Proving the ground-state spin of a seven-site cluster with nine bonds as a site energy varies

The seven sites have one orbital each, and the nine bonds are 1–2–…–7, 1–6, 2–6 and 2–7. The Hamiltonian is H = −t Σ hᵢⱼ + U Σ nᵢ↑nᵢ↓, where hᵢⱼ = Σσ (c†ᵢσ cⱼσ + h.c.) hops along a bond. Here t = −1 and U = 8, so energies are in units of |t|.

Let H(λ) be this Hamiltonian with the energy of sites 3 and 5 lowered by λ. E(S) is the finite model's lowest energy with four electrons and total spin S. Which spin is lowest at each point of 0.5 ≤ λ ≤ 2?

Lower bounds are rounded down, intervals where the spin is proved are rounded inwards, and those that contain a crossing outwards. Percentages come from the printed intervals.

Values on a grid prove nothing in between, but each E is a minimum of functions linear in λ, and so is concave. It therefore lies above the chord through any two lower bounds, between their points, and below the straight line ⟨H(λ)⟩ of any one trial state, whose slope is that state's occupation of the shifted sites, with a minus sign. The lower bounds below come from verified Cholesky factorizations (the numbers of multiplets are 196 for S = 0 and 210 for S = 1; 0.1 s in all), and the lines from the lowest state at each point, rounded upwards.

λ | E(0) ≥ | line above E(0) | E(1) ≥ | line above E(1) | other spins ≥
0.5 | −5.7285 | −4.9645 − 1.5278λ | −5.8819 | −5.2481 − 1.2673λ | −5.1685
1.2 | −6.8461 | −4.8543 − 1.6598λ | −6.8575 | −5.0529 − 1.5036λ | −6.0335
1.3 | −7.0129 | −4.8339 − 1.676λ | −7.0092 | −5.02 − 1.53λ | −6.2027
2 | −8.2224 | −4.671 − 1.7756λ | −8.1355 | −4.7779 − 1.6787λ | −7.4193

The lines above E(0) from λ = 1.3 and 2 meet at λ ≈ 1.63554, at a height of −7.5751. The nearest rival chord, under E(1), is at −7.5491 there and clears both ends too, so S = 0 on that whole interval. Between λ = 1.2 and 1.3, the chord under E(0) minus the line −5.0529 − 1.5036λ above E(1) goes from 0.01112 to −0.00532, which gives S = 1 from 1.2 up to 1.267. Between λ = 1.3 and 1.2, the chord under E(1) minus the line −4.8339 − 1.676λ above E(0) goes from 0.0035 to −0.0124, which gives S = 0 from 1.3 down to 1.278. The points were chosen one at a time, each near the middle of a long stretch that was still open. Using every interval's chords and the lines from its two ends, they decide this much:

point added | proved | share of the range left open
0.5 and 2 | S = 1 on (0.5, 0.88); S = 0 on (1.69, 2) | 54%
1.2 | S = 1 on (0.5, 1.25); S = 0 on (1.39, 2) | 9.3%
1.3 | S = 1 on (0.5, 1.271); S = 0 on (1.278, 2) | 0.47%

The triplet and the singlet cross somewhere in 1.271 ≤ λ ≤ 1.278. At λ = 1.3 their lines' slopes are −1.53 and −1.676, so raising λ favours the singlet.